The Neumann gap of a polyomino of 18 squares

· · · A B · ·
· · · C D E F
G H I J K L ·
M N O P Q · ·
· · · R · · ·

With ∂ψ/∂n = 0 on the boundary of these 18 unit squares, the continuum −∇² has λ₁ = 0. Bound λ₂. Refine the bounds with high-order elements.

Bounds are rounded outwards (lower ones down, upper ones up). Widths come from the printed bounds.

Let m be the mean of ψ on a square. Over adjacent pairs, Σ(m − m′)² ≤ ∫|∇ψ|², and the variance within the squares is at most ∫|∇ψ|²/π². Adding the variances between and within them gives 1/λ₂ ≤ 1/a + 1/π², where a is the gap of the squares' graph Laplacian.

Dropping BD, DK, EL, MN, NO, OP and PQ leaves a tree. Join every pair of squares by its path. By Cauchy–Schwarz, 18/a is at most the largest total length of the paths through one link.

link | smaller side | sizes | each side's summed distances to it | total length
CJ | ABCDEF | 6, 12 | 9, 23 | 6×12 + 12×9 + 6×23 = 318
IJ | GHIMNO | 6, 12 | 9, 23 | 6×12 + 12×9 + 6×23 = 318
HI | GHMN | 4, 14 | 4, 36 | 4×14 + 14×4 + 4×36 = 256
CD | DEF | 3, 15 | 3, 38 | 3×15 + 15×3 + 3×38 = 204
JK | KLQ | 3, 15 | 2, 33 | 3×15 + 15×2 + 3×33 = 174
DE | EF | 2, 16 | 1, 53 | 2×16 + 16×1 + 2×53 = 154
GH | GM | 2, 16 | 1, 51 | 2×16 + 16×1 + 2×51 = 150
AC | AB | 2, 16 | 1, 41 | 2×16 + 16×1 + 2×41 = 130
JP | PR | 2, 16 | 1, 35 | 2×16 + 16×1 + 2×35 = 118
EF | F | 1, 17 | 0, 69 | 17 + 69 = 86
GM | M | 1, 17 | 0, 67 | 17 + 67 = 84
AB | B | 1, 17 | 0, 57 | 17 + 57 = 74
HN | N | 1, 17 | 0, 53 | 17 + 53 = 70
PR | R | 1, 17 | 0, 51 | 17 + 51 = 68
KL | L | 1, 17 | 0, 49 | 17 + 49 = 66
KQ | Q | 1, 17 | 0, 49 | 17 + 49 = 66
IO | O | 1, 17 | 0, 43 | 17 + 43 = 60

So a ≥ 3/53 and λ₂ ≥ 0.0562. The full Laplacian has the diagonal (2, 2, 3, 4, 3, 1, 2, 3, 3, 4, 4, 2, 2, 3, 3, 4, 2, 1). With 0.188 taken off it, the pivots are 1.81, 1.26, 2.02, 1.99, 2.31, 0.379, 1.81, 2.26, 2.37, 2.52, 2.16, −0.443, 1.10, 0.798, 0.384, 2.47, 0.797, 0.130. Only L's is negative, so a > 0.188 and λ₂ ≥ 0.184. From above, try a bilinear ψ with these corner values:

  ·   ·   · −12 −13 −13   ·   ·
  ·   ·   · −10 −11 −13 −16 −17
 23  20  13   0  −7 −12 −15 −18
 23  20  13   5  −3  −8 −13   ·
 23  20  14   5   0  −4   ·   ·
  ·   ·   ·   2   3   ·   ·   ·

Summed from A to R, ∫|∇ψ|² = (30 + 16 + 426 + 120 + 60 + 28 + 54 + 294 + 724 + 460 + 246 + 154 + 54 + 256 + 436 + 276 + 196 + 60)/6 = 1945/3, ∫ψ² = (4776 + 5632 + 1968 + 4218 + 7086 + 9814 + 16668 + 9948 + 2518 + 286 + 2148 + 5260 + 16668 + 10228 + 3298 + 246 + 604 + 246)/36 = 25403/9 and ∫ψ = 3/4. Without its mean, ψ gives λ₂ ≤ 0.230. On triangles of diameter h, Crouzeix–Raviart elements with Liu's correction, and conforming linear ones, give these lower and upper bounds:

h | edges | lower | upper | width/upper | time
1 | 120 | 0.197 | 0.231 | 15% | 10 ms
1/2 | 456 | 0.206 | 0.220 | 6.4% | 20 ms
1/4 | 1776 | 0.2104 | 0.2152 | 2.2% | 50 ms
1/8 | 7008 | 0.2118 | 0.2137 | 0.89% | 0.5 s (also bounding λ₃ to λ₆)

The finest mesh also proves λ₃ ≥ ρ = 0.593. For a normalized trial state u of energy Λ < ρ and a field σ with div σ = −Λu and σ·n = 0 on the walls, let η² = ∫|σ − ∇u|². Lehmann–Goerisch gives 1/λ₂ ≤ 1/Λ + ρη²/(Λ²(ρ − Λ)).

degree | triangles | η² | lower | upper Λ | width/upper | time
2 | 72 | 0.0035 | 0.2098 | 0.21521 | 2.5% | 20 ms
3 | 216, graded | 4.7×10⁻⁵ | 0.212710 | 0.2127842 | 0.035% | 50 ms
4 | 360, graded | 1.3×10⁻⁶ | 0.2127490 | 0.21275112 | 0.0010% | 0.1 s